# A lower bound for every wave function made of electron pairs in fixed orbitals: 4 electrons in 5 orbitals of borirene

Borirene (C₂H₃B, SMILES B1C=C1, with its heavy atoms numbered from the left). Bond lengths in Å: B–C2, B–C3 1.48; C2–C3 1.35; C3–H6 1.07. We keep 4 electrons in 5 localized RHF/cc-pVDZ orbitals, and freeze the other 16. Filled in the mean field: 1 = σ(C3–H6), 2 = π(B–C2–C3). Empty: 3 = π*(C2–C3), 4 = p(B), 5 = σ*(C3–H6).

H = Σ h_pq E_pq + ½ Σ (pq|rs) (E_pq E_rs − δ_qr E_ps), where E_pq = a†_p↑ a_q↑ + a†_p↓ a_q↓. It is defined by these rounded integrals, in units of 10 millihartree, with h_pq = h_qp and (pq|rs) = (qp|rs) = (rs|pq). Any others are zero.
h11 = −210, h22 = −152, h33 = −128, h44 = −93, h55 = −115, h15 = −15, h23 = 20, h24 = 15, h34 = −11
(11|11) = 70, (11|22) = 34, (11|33) = 40, (11|44) = 26, (11|55) = 65, (22|22) = 43, (22|33) = 44, (22|44) = 35, (22|55) = 34, (33|33) = 50, (33|44) = 33, (33|55) = 39, (44|44) = 44, (44|55) = 26, (55|55) = 66
(12|12) = 1, (13|13) = 3, (14|14) = 1, (15|15) = 15, (23|23) = 11, (24|24) = 6, (25|25) = 1, (34|34) = 4, (35|35) = 2
(11|15) = 2, (11|23) = −11, (11|24) = −6, (11|34) = 6, (22|15) = 7, (22|24) = −4, (33|15) = 9, (33|24) = −7, (44|15) = 5, (44|24) = 5, (55|23) = −10, (55|24) = −6, (55|34) = 6
(12|13) = −2, (12|14) = −1, (12|25) = 1, (12|35) = −1, (12|45) = −1, (13|14) = 1, (13|25) = −1, (13|35) = 2, (13|45) = 1, (14|25) = −1, (14|35) = 1, (14|45) = 1, (15|23) = −3, (15|24) = −2, (15|34) = 2, (23|34) = −6, (25|35) = −1, (25|45) = −1, (35|45) = 1

Proved bounds are rounded outwards, the gaps between them come from the printed numbers, and a number after “at most” is rounded up. Means, estimates and other approximate numbers below are rounded one at a time, so a list of them can miss its exact total in the last digit, and one that shows as zero may just be small.

Let E be the lowest energy of 4 electrons among states in which each of these orbitals is either empty or doubly occupied (seniority zero). They include perfect pairing, the antisymmetrized geminal power and pair coupled cluster in these orbitals, so a lower bound on E limits the expectation value of H in any of those wave functions.

## Pairs as hard-core bosons

Let b_p = a_p↓ a_p↑ and N_p = b_p†b_p, which is 0 or 1. The b of different orbitals commute, and b_p b_p† = 1 − N_p. On these states
H = Σ_p (2 h_pp + (pp|pp)) N_p + Σ_{p<q} (4 (pp|qq) − 2 K_pq) N_p N_q + Σ_{p<q} K_pq (b_p†b_q + b_q†b_p),
with K_pq = (pq|pq). Count departures from the mean-field state Φ by x_i = 1 − N_i for its filled orbitals and x_a = N_a for its empty ones. Then the first two sums are
D = −477 + 216 x1 + 127 x2 + 102 x3 + 88 x4 + 200 x5 + 134 x1x2 − 154 x1x3 − 102 x1x4 − 230 x1x5 − 154 x2x3 − 128 x2x4 − 134 x2x5 + 124 x3x4 + 152 x3x5 + 104 x4x5

## A trial state

Moving a pair from i to a raises D by some Δ. If that were the only excitation, it would have the amplitude −t, with t = K/(Δ/2 + √(Δ²/4 + K²)), and would lower the energy by K t. These are the main ones.

| i → a | K | Δ | t | K t |
| --- | --- | --- | --- | --- |
| 1 → 3 | 3 | 164 | 0.018 | 0.05 |
| 1 → 4 | 1 | 202 | 0.00495 | 0.00 |
| 1 → 5 | 15 | 186 | 0.080 | 1.20 |
| 2 → 3 | 11 | 75 | 0.144 | 1.58 |
| 2 → 4 | 6 | 87 | 0.069 | 0.41 |
| 2 → 5 | 1 | 193 | 0.005 | 0.01 |

Tuning the amplitudes numerically for the lowest energy gives
ψ = exp(−0.02 b3†b1 − 0.08 b5†b1 − 0.14 b3†b2 − 0.06 b4†b2) Φ.
Summing exactly over its 8 configurations gives ⟨x⟩ ≈ (0.007, 0.023, 0.020, 0.004, 0.006). D has the mean −474.01 and the hops −6.13, both rounded up, so E ≤ −480.14.

## A nearly linear bound on D

The squares will need a positive multiple of each x, so first get rid of most of D's products. They are large, but they are nearly those of the square of the total charge. With y_i = −x_i and y_a = x_a, the sum Σ y is zero, so we may subtract (Σ λ_p y_p)(Σ y). That takes λ_p + λ_q from the coefficient of each y_p y_q, and λ_p from that of x_p, as x² = x. If every y_p y_q had the same coefficient, taking each λ to be half of it would remove them all. In general we tune the λ numerically for the best final bound, together with the bounds on the products that remain. That tuning allows the square of any combination of the b, or of the b†, and not only the simpler squares in the next section. Tuning the λ, with general squares and nothing rounded, reaches a lower bound of about −480.19 (computed, not proved). With
λ = (67, 67, 87, 37, 67),
D = −477 + 149 x1 + 60 x2 + 15 x3 + 51 x4 + 133 x5 + 2 x1x4 − 96 x1x5 − 24 x2x4 − 2 x3x5
Keep each positive product k_ia x_i x_a whose filled and empty orbitals are joined by a hop, and drop the other positive products. Bound each negative one by its own x, using x_p (1 − x_q) ≥ 0:
−96 x1x5 ≥ −96 x5, −24 x2x4 ≥ −24 x4, −2 x3x5 ≥ −2 x5
That leaves
D ≥ −477 + 149 x1 + 60 x2 + 15 x3 + 27 x4 + 35 x5 + 2 x1x4

## Squares that vanish to first order

To first order in its amplitudes, a state like ψ is annihilated by B_i = b_i† + Σ_a t_ia b_a† and by B_a = b_a + Σ_i t_ia b_i. Subtract Σ z_p B_p†B_p from H. Subtract the square of b_i†b_a + t_ia too, with the weight k_ia, which uses up a kept product and costs k_ia t_ia². That removes the hop between i and a exactly if t_ia = K_ia/(z_i + z_a + k_ia). The squares of the B also contain z_p x_p + r_p (1 − x_p), where r_p = Σ_q z_q t_pq², which we round up, and the r are what lowers the bound. A hop c between two filled or two empty orbitals becomes a square when |c| (x_p + x_q) is added, so that is taken from the x too. The z should be as large as all this allows. Subtracting μ Σ y trades the filled orbitals' coefficients against the empty ones'. The numerically tuned value μ = −25 leaves room for
z = (123.5, 35.2, 35.5, 48.4, 58.9)
B1 = b1† + (3/159) b3† + (1/173.9) b4† + (15/182.4) b5†
B2 = b2† + (11/70.7) b3† + (6/83.6) b4† + (1/94.1) b5†
B3 = b3 + (3/159) b1 + (11/70.7) b2
B4 = b4 + (1/173.9) b1 + (6/83.6) b2
B5 = b5 + (15/182.4) b1 + (1/94.1) b2

The squares' cross terms also change the hops between two filled or two empty orbitals, to c = K_pq − Σ_s z_s t_ps t_qs. The table below adds up their unrounded sizes for each orbital, and rounds up. The c are about
0.82 for 1–2, 3.59 for 3–4, 1.75 for 3–5, −0.09 for 4–5

| orbital | coefficient of x, with μ | z | r | sizes of its leftover hops | what is left |
| --- | --- | --- | --- | --- | --- |
| 1 | 124 | 123.5 | 0.413 | 0.83 | 0.083 |
| 2 | 35 | 35.2 | 1.116 | 0.83 | 0.086 |
| 3 | 40 | 35.5 | 0.897 | 5.35 | 0.047 |
| 4 | 52 | 48.4 | 0.186 | 3.68 | 0.106 |
| 5 | 60 | 58.9 | 0.84 | 1.84 | 0.1 |

No leftover is negative. The terms k t² add up to at most 0.001. Hence E ≥ −477 − 0.413 − 1.116 − 0.897 − 0.186 − 0.84 − 0.001 = −480.453.

The lower bound is at most 0.32 below the upper bound. Evaluating each nonnegative part in ψ shows where that slack lies.

| part | slack |
| --- | --- |
| the squares for the filled orbitals | 0.04 |
| the squares for the empty orbitals | 0.02 |
| the squares for the leftover hops | 0.22 |
| the squares of the b_i†b_a + t | 0.00 |
| the products that were dropped or bounded | 0.01 |
| the leftover terms in x, and rounding | 0.01 |
| rounding of the total and of the rows above | 0.02 |

## Putting the other hops to work

A hop K between two filled or two empty orbitals was paid for by the plain square of b_p + b_q or its adjoint, which doesn't vanish on ψ. Use the square of B_p + B_q instead. It pays for part of the main hops as well, and should win back up to about K Σ_s (t_ps + t_qs)².

| hop | K | estimated gain |
| --- | --- | --- |
| 1–2 | 1 | 0.05 |
| 3–4 | 4 | 0.21 |
| 3–5 | 2 | 0.08 |

Do this for 1–2, 3–4 and 3–5. So subtract Σ Z_pq B_p†B_q, where the matrix Z has z on its diagonal and these K off it, and is positive definite. The amplitudes must now solve Σ_j Z_ij t_ja + Σ_b t_ib Z_ba + k_ia t_ia = K_ia, and r_p = Σ t_pq Z_qs t_sp. With μ = −23, take
z = (126.2, 37.8, 38.2, 49.7, 58.5)
B1 = b1† + 0.0163 b3† + 0.0049 b4† + 0.081 b5†
B2 = b2† + 0.1411 b3† + 0.0621 b4† + 0.0066 b5†
B3 = b3 + 0.0163 b1 + 0.1411 b2
B4 = b4 + 0.0049 b1 + 0.0621 b2
B5 = b5 + 0.081 b1 + 0.0066 b2

The squares' cross terms also change the hops between two filled or two empty orbitals, to c = K_pq − Z_pq − Σ t_ps Z_su t_uq. The table below adds up their unrounded sizes for each orbital, and rounds up. The c are about
−0.16 for 1–2, −0.34 for 3–4, −0.21 for 3–5, −0.07 for 4–5

| orbital | coefficient of x, with μ | z | r | sizes of its leftover hops | what is left |
| --- | --- | --- | --- | --- | --- |
| 1 | 126 | 126.2 | 0.402 | 0.17 | 0.032 |
| 2 | 37 | 37.8 | 1.029 | 0.17 | 0.059 |
| 3 | 38 | 38.2 | 0.791 | 0.56 | 0.031 |
| 4 | 50 | 49.7 | 0.15 | 0.42 | 0.03 |
| 5 | 58 | 58.5 | 0.831 | 0.29 | 0.041 |

No leftover is negative. Rounding the amplitudes leaves hops between filled and empty orbitals whose sizes add up to at most 0.01. The terms k t² add up to at most 0.001. Hence E ≥ −477 − 0.402 − 1.029 − 0.791 − 0.15 − 0.831 − 0.01 − 0.001 = −480.214.

The lower bound is at most 0.08 below the upper bound. Evaluating each nonnegative part in ψ shows where that slack lies.

| part | slack |
| --- | --- |
| the squares for the filled orbitals | 0.02 |
| the squares for the empty orbitals | 0.01 |
| the squares for the leftover hops | 0.01 |
| the squares of the b_i†b_a + t | 0.00 |
| the products that were dropped or bounded | 0.01 |
| the leftover terms in x, and rounding | 0.02 |
| rounding of the total and of the rows above | 0.01 |

## Testing a natural-orbital functional

Piris's functional PNOF7 prescribes the means of x_p x_q and b_p†b_q directly, without a wave function. Pair the orbitals as 1–5 and 2–3, and let φ_p = √(⟨x_p⟩(1 − ⟨x_p⟩)). The two orbitals of a pair are excited together, with ⟨b_i†b_a⟩ = −φ_i. Orbitals of different pairs are excited independently, and yet have ⟨b_p†b_q⟩ = −φ_p φ_q. With ⟨x⟩ = 0.007 and 0.022 for the pairs, which is near its minimum, and 0 for any other orbital, its energy is about −479.95. That is above the proved bound, so this test doesn't rule these means out.

## Is the true ground state paired?

Now allow any state, and let E′ be the lowest energy of all. Diagonalizing numerically gives E′ ≈ −480.407. That is below the lower bound on E, which suggests that the answer is no, but isn't a proof.

H is small enough to diagonalize numerically, so we use the ground state and its energy to choose a short trial state, allowing up to six configurations and 20 determinants in all. For an upper bound, mix these configurations, where |↑↓↑0↓⟩ means a†_1↑ a†_2↓ a†_3↑ a†_5↓ acting on the vacuum, and so on:
φ1 = |22000⟩
φ2 = |20200⟩
φ3 = |02002⟩
φ4 = |20020⟩
φ5 = |↑↑↓0↓⟩ − 2|↑↓↑0↓⟩ + |↑↓↓0↑⟩ + |↓↑↑0↓⟩ − 2|↓↑↓0↑⟩ + |↓↓↑0↑⟩
φ6 = |↑↑0↓↓⟩ − 2|↑↓0↑↓⟩ + |↑↓0↓↑⟩ + |↓↑0↑↓⟩ − 2|↓↑0↓↑⟩ + |↓↓0↑↑⟩
The determinant |22000⟩ has the energy −2·210 − 2·152 + 70 + 43 + 4·34 − 2·1 = −477. By the Slater–Condon rules, the lower triangle of ⟨φi|H + 477|φj⟩ is
φ1: 0
φ2: 11, 75
φ3: 15, 0, 186
φ4: 6, 4, 0, 87
φ5: −18, −12, −12, 0, 1662
φ6: −12, 0, −6, −6, 6, 1632
Take ψ′ = 200 φ1 − 27 φ2 − 16 φ3 − 12 φ4 + 2 φ5 + φ6. Then ⟨ψ′|H + 477|ψ′⟩ = −134685 and ⟨ψ′|ψ′⟩ = 41189, so E′ ≤ −477 − 134685/41189 ≤ −480.26.

That is below the bound on E, so every paired wave function in these orbitals misses the true energy by at least 0.04.

## Result

So, rounding outwards, −480.22 ≤ E ≤ −480.14 is proved for this Hamiltonian. The window is 0.08 wide (about 0.80 millihartree), against the 3.14 by which the upper bound lies below the mean-field determinant. Diagonalizing in floating point gives E ≈ −480.16, which isn't part of the proof.

# The same method for 4 electrons in 5 orbitals of borirene with its C2–C3 bond stretched to 1.80 Å

Borirene (C₂H₃B, SMILES B1C=C1, with its heavy atoms numbered from the left), with its C2–C3 bond stretched from 1.35 to 1.80 Å. Bond lengths in Å: B–C2, B–C3 1.47; C3–H6 1.06. We keep 4 electrons in 5 localized RHF/cc-pVDZ orbitals, and freeze the other 16. Filled in the mean field: 1 = σ(C3–H6), 2 = π(B–C2–C3). Empty: 3 = π*(C2–C3), 4 = p(B) − p(C2) − p(C3), 5 = σ*(C3–H6).

H = Σ h_pq E_pq + ½ Σ (pq|rs) (E_pq E_rs − δ_qr E_ps), where E_pq = a†_p↑ a_q↑ + a†_p↓ a_q↓. It is defined by these rounded integrals, in units of 10 millihartree, with h_pq = h_qp and (pq|rs) = (qp|rs) = (rs|pq). Any others are zero.
h11 = −210, h22 = −138, h33 = −127, h44 = −92, h55 = −113, h15 = −12, h23 = 20, h24 = 13, h34 = −16
(11|11) = 71, (11|22) = 32, (11|33) = 38, (11|44) = 28, (11|55) = 66, (22|22) = 38, (22|33) = 39, (22|44) = 36, (22|55) = 31, (33|33) = 46, (33|44) = 35, (33|55) = 36, (44|44) = 43, (44|55) = 27, (55|55) = 67
(12|12) = 1, (13|13) = 3, (14|14) = 1, (15|15) = 15, (23|23) = 11, (24|24) = 7, (25|25) = 1, (34|34) = 6, (35|35) = 2, (45|45) = 1
(11|15) = 2, (11|23) = −11, (11|24) = −6, (11|34) = 9, (22|15) = 6, (22|24) = −1, (33|15) = 8, (33|24) = −7, (44|15) = 5, (44|24) = 4, (55|15) = −1, (55|23) = −11, (55|24) = −6, (55|34) = 8
(12|13) = −2, (12|14) = −1, (12|25) = 1, (12|35) = −1, (12|45) = −1, (13|14) = 2, (13|25) = −1, (13|35) = 2, (13|45) = 1, (14|25) = −1, (14|35) = 1, (14|45) = 1, (15|23) = −4, (15|24) = −2, (15|34) = 3, (23|34) = −8, (25|35) = −1, (25|45) = −1, (35|45) = 1

Let E be the lowest energy of 4 electrons among states in which each of these orbitals is either empty or doubly occupied (seniority zero).

## Pairs as hard-core bosons

On these states
H = Σ_p (2 h_pp + (pp|pp)) N_p + Σ_{p<q} (4 (pp|qq) − 2 K_pq) N_p N_q + Σ_{p<q} K_pq (b_p†b_q + b_q†b_p),
with K_pq = (pq|pq). Count departures from the mean-field state Φ by x_i = 1 − N_i for its filled orbitals and x_a = N_a for its empty ones. Then the first two sums are
D = −461 + 223 x1 + 112 x2 + 72 x3 + 99 x4 + 197 x5 + 126 x1x2 − 146 x1x3 − 110 x1x4 − 234 x1x5 − 134 x2x3 − 130 x2x4 − 122 x2x5 + 128 x3x4 + 140 x3x5 + 106 x4x5

## A trial state

| i → a | K | Δ | t | K t |
| --- | --- | --- | --- | --- |
| 1 → 3 | 3 | 149 | 0.020 | 0.06 |
| 1 → 4 | 1 | 212 | 0.0047 | 0.00 |
| 1 → 5 | 15 | 186 | 0.080 | 1.20 |
| 2 → 3 | 11 | 50 | 0.210 | 2.31 |
| 2 → 4 | 7 | 81 | 0.086 | 0.60 |
| 2 → 5 | 1 | 187 | 0.005 | 0.01 |

Tuning the amplitudes numerically for the lowest energy gives
ψ = exp(−0.02 b3†b1 − 0.08 b5†b1 − 0.2 b3†b2 − 0.07 b4†b2) Φ.
Summing exactly over its 8 configurations gives ⟨x⟩ ≈ (0.007, 0.043, 0.039, 0.005, 0.006). D has the mean −457.4679 and the hops −7.4723, both rounded up, so E ≤ −464.94.

## A nearly linear bound on D

With y_i = −x_i and y_a = x_a, the sum Σ y is zero, so we may subtract (Σ λ_p y_p)(Σ y). Tuning the λ, with general squares and nothing rounded, reaches a lower bound of about −464.98 (computed, not proved). With
λ = (69, 57, 77, 43, 63),
D = −461 + 154 x1 + 55 x2 − 5 x3 + 56 x4 + 134 x5 + 2 x1x4 − 102 x1x5 − 30 x2x4 − 2 x2x5 + 8 x3x4
Keep each positive product k_ia x_i x_a whose filled and empty orbitals are joined by a hop, and drop the other positive products. Bound each negative one by its own x, using x_p (1 − x_q) ≥ 0:
−102 x1x5 ≥ −102 x5, −30 x2x4 ≥ −30 x4, −2 x2x5 ≥ −2 x5
That leaves
D ≥ −461 + 154 x1 + 55 x2 − 5 x3 + 26 x4 + 30 x5 + 2 x1x4

## Squares that vanish to first order

Subtract Σ z_p B_p†B_p from H. Subtract the square of b_i†b_a + t_ia too, with the weight k_ia, which uses up a kept product and costs k_ia t_ia². That removes the hop between i and a exactly if t_ia = K_ia/(z_i + z_a + k_ia). The numerically tuned value μ = −33 leaves room for
z = (120.6, 22.9, 22.1, 52.7, 61.1)
B1 = b1† + (3/142.7) b3† + (1/175.3) b4† + (15/181.7) b5†
B2 = b2† + (11/45) b3† + (7/75.6) b4† + (1/84) b5†
B3 = b3 + (3/142.7) b1 + (11/45) b2
B4 = b4 + (1/175.3) b1 + (7/75.6) b2
B5 = b5 + (15/181.7) b1 + (1/84) b2

The squares' cross terms also change the hops between two filled or two empty orbitals, to c = K_pq − Σ_s z_s t_ps t_qs. The table below adds up their unrounded sizes for each orbital, and rounds up. The c are about
0.80 for 1–2, 5.47 for 3–4, 1.72 for 3–5, 0.92 for 4–5

| orbital | coefficient of x, with μ | z | r | sizes of its leftover hops | what is left |
| --- | --- | --- | --- | --- | --- |
| 1 | 121 | 120.6 | 0.428 | 0.8 | 0.028 |
| 2 | 22 | 22.9 | 1.782 | 0.8 | 0.082 |
| 3 | 28 | 22.1 | 1.422 | 7.2 | 0.122 |
| 4 | 59 | 52.7 | 0.201 | 6.39 | 0.111 |
| 5 | 63 | 61.1 | 0.826 | 2.65 | 0.076 |

No leftover is negative. The terms k t² add up to at most 0.001. Hence E ≥ −461 − 0.428 − 1.782 − 1.422 − 0.201 − 0.826 − 0.001 = −465.66.

The lower bound is at most 0.72 below the upper bound.

| part | slack |
| --- | --- |
| the squares for the filled orbitals | 0.09 |
| the squares for the empty orbitals | 0.08 |
| the squares for the leftover hops | 0.52 |
| the squares of the b_i†b_a + t | 0.00 |
| the products that were dropped or bounded | 0.01 |
| the leftover terms in x, and rounding | 0.01 |
| rounding of the total and of the rows above | 0.01 |

## Putting the other hops to work

A hop K between two filled or two empty orbitals was paid for by the plain square of b_p + b_q or its adjoint, which doesn't vanish on ψ. Use the square of B_p + B_q instead.

| hop | K | estimated gain |
| --- | --- | --- |
| 1–2 | 1 | 0.09 |
| 3–4 | 6 | 0.69 |
| 3–5 | 2 | 0.15 |
| 4–5 | 1 | 0.02 |

Do this for 1–2, 3–4 and 3–5, and skip any hop whose estimate is under 5% of the largest. So subtract Σ Z_pq B_p†B_q, where the matrix Z has z on its diagonal and these K off it, and is positive definite. The amplitudes must now solve Σ_j Z_ij t_ja + Σ_b t_ib Z_ba + k_ia t_ia = K_ia, and r_p = Σ t_pq Z_qs t_sp. With μ = −30, take
z = (124.2, 26.3, 25.4, 54.7, 59.6)
B1 = b1† + 0.0174 b3† + 0.0046 b4† + 0.0814 b5†
B2 = b2† + 0.2039 b3† + 0.0713 b4† + 0.0059 b5†
B3 = b3 + 0.0174 b1 + 0.2039 b2
B4 = b4 + 0.0046 b1 + 0.0713 b2
B5 = b5 + 0.0814 b1 + 0.0059 b2

The squares' cross terms also change the hops between two filled or two empty orbitals, to c = K_pq − Z_pq − Σ t_ps Z_su t_uq. The table below adds up their unrounded sizes for each orbital, and rounds up. The c are about
−0.18 for 1–2, −0.39 for 3–4, −0.22 for 3–5, 0.94 for 4–5

| orbital | coefficient of x, with μ | z | r | sizes of its leftover hops | what is left |
| --- | --- | --- | --- | --- | --- |
| 1 | 124 | 124.2 | 0.411 | 0.19 | 0.021 |
| 2 | 25 | 26.3 | 1.516 | 0.19 | 0.026 |
| 3 | 25 | 25.4 | 1.139 | 0.62 | 0.119 |
| 4 | 56 | 54.7 | 0.137 | 1.34 | 0.097 |
| 5 | 60 | 59.6 | 0.825 | 1.17 | 0.055 |

No leftover is negative. Rounding the amplitudes leaves hops between filled and empty orbitals whose sizes add up to at most 0.022. The terms k t² add up to at most 0.001. Hence E ≥ −461 − 0.411 − 1.516 − 1.139 − 0.137 − 0.825 − 0.022 − 0.001 = −465.051.

The lower bound is at most 0.12 below the upper bound.

| part | slack |
| --- | --- |
| the squares for the filled orbitals | 0.03 |
| the squares for the empty orbitals | 0.01 |
| the squares for the leftover hops | 0.03 |
| the squares of the b_i†b_a + t | 0.00 |
| the products that were dropped or bounded | 0.01 |
| the leftover terms in x, and rounding | 0.03 |
| rounding of the total and of the rows above | 0.01 |

## Testing a natural-orbital functional

Piris's functional PNOF7 prescribes the means of x_p x_q and b_p†b_q directly, without a wave function. Pair the orbitals as 1–5 and 2–3, and let φ_p = √(⟨x_p⟩(1 − ⟨x_p⟩)). With ⟨x⟩ = 0.008 and 0.047 for the pairs, which is near its minimum, and 0 for any other orbital, its energy is about −464.76. That is above the proved bound, so this test doesn't rule these means out.

## Is the true ground state paired?

Now allow any state, and let E′ be the lowest energy of all. Diagonalizing numerically gives E′ ≈ −465.596. That is below the lower bound on E, which suggests that the answer is no, but isn't a proof.

H is small enough to diagonalize numerically, so we use the ground state and its energy to choose a short trial state, allowing up to six configurations and 20 determinants in all. For an upper bound, mix these configurations, where |2↑0↓0⟩ means a†_1↑ a†_1↓ a†_2↑ a†_4↓ acting on the vacuum, and so on:
φ1 = |22000⟩
φ2 = |20200⟩
φ3 = |02002⟩
φ4 = |20020⟩
φ5 = |↑↑↓0↓⟩ − 2|↑↓↑0↓⟩ + |↑↓↓0↑⟩ + |↓↑↑0↓⟩ − 2|↓↑↓0↑⟩ + |↓↓↑0↑⟩
φ6 = |2↑0↓0⟩ − |2↓0↑0⟩
The determinant |22000⟩ has the energy −2·210 − 2·138 + 71 + 38 + 4·32 − 2·1 = −461. By the Slater–Condon rules, the lower triangle of ⟨φi|H + 461|φj⟩ is
φ1: 0
φ2: 11, 50
φ3: 15, 0, 186
φ4: 7, 6, 0, 81
φ5: −24, −18, −18, 0, 1506
φ6: 2, −16, 0, 12, 18, 86
Take ψ′ = 100 φ1 − 21 φ2 − 8 φ3 − 6 φ4 + φ5 − 5 φ6. Then ⟨ψ′|H + 461|ψ′⟩ = −45138 and ⟨ψ′|ψ′⟩ = 10603, so E′ ≤ −461 − 45138/10603 ≤ −465.25.

That is below the bound on E, so every paired wave function in these orbitals misses the true energy by at least 0.19.

## Result

So, rounding outwards, −465.06 ≤ E ≤ −464.94 is proved for this Hamiltonian. The window is 0.12 wide (about 1.2 millihartree), against the 3.94 by which the upper bound lies below the mean-field determinant. Diagonalizing in floating point gives E ≈ −464.95, which isn't part of the proof.

# The same method for 4 electrons in 5 orbitals of borirene with its C2–C3 bond stretched to 2.00 Å

Borirene (C₂H₃B, SMILES B1C=C1, with its heavy atoms numbered from the left), with its C2–C3 bond stretched from 1.35 to 2.00 Å. Bond lengths in Å: B–C2, B–C3 1.47; C3–H6 1.07. We keep 4 electrons in 5 localized RHF/cc-pVDZ orbitals, and freeze the other 16. Filled in the mean field: 1 = σ(C3–H6), 2 = π(B–C2–C3). Empty: 3 = π*(B–C3), 4 = π*(B–C2), 5 = σ*(C3–H6).

H = Σ h_pq E_pq + ½ Σ (pq|rs) (E_pq E_rs − δ_qr E_ps), where E_pq = a†_p↑ a_q↑ + a†_p↓ a_q↓. It is defined by these rounded integrals, in units of 10 millihartree, with h_pq = h_qp and (pq|rs) = (qp|rs) = (rs|pq). Any others are zero.
h11 = −208, h22 = −135, h33 = −127, h44 = −92, h55 = −114, h15 = −12, h23 = 23, h24 = −6, h34 = 18
(11|11) = 71, (11|22) = 31, (11|33) = 42, (11|44) = 23, (11|55) = 66, (22|22) = 37, (22|33) = 37, (22|44) = 37, (22|55) = 30, (33|33) = 46, (33|44) = 32, (33|55) = 41, (44|44) = 46, (44|55) = 23, (55|55) = 66
(12|12) = 1, (13|13) = 4, (15|15) = 15, (23|23) = 9, (24|24) = 9, (25|25) = 1, (34|34) = 4, (35|35) = 2
(11|15) = 2, (11|23) = −12, (11|24) = 3, (11|34) = −4, (22|15) = 5, (22|34) = −1, (33|15) = 10, (33|23) = −7, (33|24) = 5, (33|34) = −1, (44|15) = 3, (44|23) = 5, (44|24) = −7, (44|34) = −1, (55|15) = −1, (55|23) = −12, (55|24) = 3, (55|34) = −4
(12|13) = −2, (12|25) = 1, (12|35) = −1, (13|14) = −1, (13|25) = −1, (13|35) = 3, (15|23) = −4, (15|24) = 2, (15|34) = −1, (23|24) = −2, (23|34) = 4, (24|34) = 4, (25|35) = −1

Let E be the lowest energy of 4 electrons among states in which each of these orbitals is either empty or doubly occupied (seniority zero).

## Pairs as hard-core bosons

On these states
H = Σ_p (2 h_pp + (pp|pp)) N_p + Σ_{p<q} (4 (pp|qq) − 2 K_pq) N_p N_q + Σ_{p<q} K_pq (b_p†b_q + b_q†b_p),
with K_pq = (pq|pq). Count departures from the mean-field state Φ by x_i = 1 − N_i for its filled orbitals and x_a = N_a for its empty ones. Then the first two sums are
D = −456 + 223 x1 + 111 x2 + 82 x3 + 84 x4 + 190 x5 + 122 x1x2 − 160 x1x3 − 92 x1x4 − 234 x1x5 − 130 x2x3 − 130 x2x4 − 118 x2x5 + 120 x3x4 + 160 x3x5 + 92 x4x5

## A trial state

| i → a | K | Δ | t | K t |
| --- | --- | --- | --- | --- |
| 1 → 3 | 4 | 145 | 0.028 | 0.11 |
| 1 → 5 | 15 | 179 | 0.083 | 1.25 |
| 2 → 3 | 9 | 63 | 0.140 | 1.26 |
| 2 → 4 | 9 | 65 | 0.136 | 1.22 |
| 2 → 5 | 1 | 183 | 0.005 | 0.01 |

Tuning the amplitudes numerically for the lowest energy gives
ψ = exp(−0.03 b3†b1 − 0.08 b5†b1 − 0.13 b3†b2 − 0.13 b4†b2) Φ.
Summing exactly over its 8 configurations gives ⟨x⟩ ≈ (0.007, 0.033, 0.017, 0.016, 0.006). D has the mean −452.64 and the hops −6.99, both rounded up, so E ≤ −459.63.

## A nearly linear bound on D

With y_i = −x_i and y_a = x_a, the sum Σ y is zero, so we may subtract (Σ λ_p y_p)(Σ y). Tuning the λ, with general squares and nothing rounded, reaches a lower bound of about −459.66 (computed, not proved). With
λ = (78, 44, 86, 18, 74),
D = −456 + 145 x1 + 67 x2 − 4 x3 + 66 x4 + 116 x5 + 4 x1x3 + 4 x1x4 − 82 x1x5 − 68 x2x4 + 16 x3x4
Keep each positive product k_ia x_i x_a whose filled and empty orbitals are joined by a hop, and drop the other positive products. Bound each negative one by its own x, using x_p (1 − x_q) ≥ 0:
−82 x1x5 ≥ −82 x5, −68 x2x4 ≥ −68 x4
That leaves
D ≥ −456 + 145 x1 + 67 x2 − 4 x3 − 2 x4 + 34 x5 + 4 x1x3

## Squares that vanish to first order

Subtract Σ z_p B_p†B_p from H. Subtract the square of b_i†b_a + t_ia too, with the weight k_ia, which uses up a kept product and costs k_ia t_ia². That removes the hop between i and a exactly if t_ia = K_ia/(z_i + z_a + k_ia). The numerically tuned value μ = −38 leaves room for
z = (106.6, 29.5, 29.6, 33.1, 70.9)
B1 = b1† + (4/140.2) b3† + (15/177.5) b5†
B2 = b2† + (9/59.1) b3† + (9/62.6) b4† + (1/100.4) b5†
B3 = b3 + (4/140.2) b1 + (9/59.1) b2
B4 = b4 + (9/62.6) b2
B5 = b5 + (15/177.5) b1 + (1/100.4) b2

The squares' cross terms also change the hops between two filled or two empty orbitals, to c = K_pq − Σ_s z_s t_ps t_qs. The table below adds up their unrounded sizes for each orbital, and rounds up. The c are about
0.81 for 1–2, 3.35 for 3–4, 1.70 for 3–5, −0.04 for 4–5

| orbital | coefficient of x, with μ | z | r | sizes of its leftover hops | what is left |
| --- | --- | --- | --- | --- | --- |
| 1 | 107 | 106.6 | 0.531 | 0.82 | 0.111 |
| 2 | 29 | 29.5 | 1.378 | 0.82 | 0.058 |
| 3 | 34 | 29.6 | 0.771 | 5.06 | 0.111 |
| 4 | 36 | 33.1 | 0.61 | 3.4 | 0.11 |
| 5 | 72 | 70.9 | 0.765 | 1.75 | 0.115 |

No leftover is negative. The terms k t² add up to at most 0.004. Hence E ≥ −456 − 0.531 − 1.378 − 0.771 − 0.61 − 0.765 − 0.004 = −460.059.

The lower bound is at most 0.43 below the upper bound.

| part | slack |
| --- | --- |
| the squares for the filled orbitals | 0.07 |
| the squares for the empty orbitals | 0.03 |
| the squares for the leftover hops | 0.31 |
| the squares of the b_i†b_a + t | 0.00 |
| the products that were dropped or bounded | 0.00 |
| the leftover terms in x, and rounding | 0.01 |
| rounding of the total and of the rows above | 0.01 |

## Putting the other hops to work

A hop K between two filled or two empty orbitals was paid for by the plain square of b_p + b_q or its adjoint, which doesn't vanish on ψ. Use the square of B_p + B_q instead.

| hop | K | estimated gain |
| --- | --- | --- |
| 1–2 | 1 | 0.06 |
| 3–4 | 4 | 0.35 |
| 3–5 | 2 | 0.08 |

Do this for 1–2, 3–4 and 3–5. So subtract Σ Z_pq B_p†B_q, where the matrix Z has z on its diagonal and these K off it, and is positive definite. The amplitudes must now solve Σ_j Z_ij t_ja + Σ_b t_ib Z_ba + k_ia t_ia = K_ia, and r_p = Σ t_pq Z_qs t_sp. With μ = −63, take
z = (82.4, 5.8, 58.8, 60.9, 97.3)
B1 = b1† + 0.0255 b3† − 0.0016 b4† + 0.0832 b5†
B2 = b2† + 0.1309 b3† + 0.1271 b4† + 0.0064 b5†
B3 = b3 + 0.0255 b1 + 0.1309 b2
B4 = b4 − 0.0016 b1 + 0.1271 b2
B5 = b5 + 0.0832 b1 + 0.0064 b2

The squares' cross terms also change the hops between two filled or two empty orbitals, to c = K_pq − Z_pq − Σ t_ps Z_su t_uq. The table below adds up their unrounded sizes for each orbital, and rounds up. The c are about
−0.27 for 1–2, −0.10 for 3–4, −0.19 for 3–5, 0.00 for 4–5

| orbital | coefficient of x, with μ | z | r | sizes of its leftover hops | what is left |
| --- | --- | --- | --- | --- | --- |
| 1 | 82 | 82.4 | 0.721 | 0.27 | 0.051 |
| 2 | 4 | 5.8 | 2.132 | 0.27 | 0.062 |
| 3 | 59 | 58.8 | 0.16 | 0.29 | 0.07 |
| 4 | 61 | 60.9 | 0.094 | 0.11 | 0.084 |
| 5 | 97 | 97.3 | 0.572 | 0.2 | 0.072 |

No leftover is negative. Rounding the amplitudes leaves hops between filled and empty orbitals whose sizes add up to at most 0.024. The terms k t² add up to at most 0.003. Hence E ≥ −456 − 0.721 − 2.132 − 0.16 − 0.094 − 0.572 − 0.024 − 0.003 = −459.706.

The lower bound is at most 0.08 below the upper bound.

| part | slack |
| --- | --- |
| the squares for the filled orbitals | 0.01 |
| the squares for the empty orbitals | 0.01 |
| the squares for the leftover hops | 0.01 |
| the squares of the b_i†b_a + t | 0.00 |
| the products that were dropped or bounded | 0.00 |
| the leftover terms in x, and rounding | 0.03 |
| rounding of the total and of the rows above | 0.02 |

## Testing a natural-orbital functional

Piris's functional PNOF7 prescribes the means of x_p x_q and b_p†b_q directly, without a wave function. Pair the orbitals as 1–5 and 2–3, and let φ_p = √(⟨x_p⟩(1 − ⟨x_p⟩)). With ⟨x⟩ = 0.008 and 0.022 for the pairs, which is near its minimum, and 0 for any other orbital, its energy is about −458.70. That is above the proved bound, so this test doesn't rule these means out.

## Is the true ground state paired?

Now allow any state, and let E′ be the lowest energy of all. Diagonalizing numerically gives E′ ≈ −461.028. That is below the lower bound on E, which suggests that the answer is no, but isn't a proof.

H is small enough to diagonalize numerically, so we use the ground state and its energy to choose a short trial state, allowing up to six configurations and 20 determinants in all. For an upper bound, mix these configurations, where |20↑↓0⟩ means a†_1↑ a†_1↓ a†_3↑ a†_4↓ acting on the vacuum, and so on:
φ1 = |22000⟩
φ2 = |20200⟩
φ3 = |02002⟩
φ4 = |20020⟩
φ5 = |20↑↓0⟩ − |20↓↑0⟩
φ6 = |2↑↓00⟩ − |2↓↑00⟩
The determinant |22000⟩ has the energy −2·208 − 2·135 + 71 + 37 + 4·31 − 2·1 = −456. By the Slater–Condon rules, the lower triangle of ⟨φi|H + 456|φj⟩ is
φ1: 0
φ2: 9, 63
φ3: 15, 0, 179
φ4: 9, 4, 0, 65
φ5: −4, 20, 0, 20, 108
φ6: 2, −12, 0, 8, 18, 72
Take ψ′ = 20 φ1 − 3 φ2 − 2 φ3 − 3 φ4 + 2 φ5 − φ6. Then ⟨ψ′|H + 456|ψ′⟩ = −1892 and ⟨ψ′|ψ′⟩ = 432, so E′ ≤ −456 − 1892/432 ≤ −460.37.

That is below the bound on E, so every paired wave function in these orbitals misses the true energy by at least 0.66.

## Result

So, rounding outwards, −459.71 ≤ E ≤ −459.63 is proved for this Hamiltonian. The window is 0.08 wide (about 0.80 millihartree), against the 3.63 by which the upper bound lies below the mean-field determinant. Diagonalizing in floating point gives E ≈ −459.65, which isn't part of the proof.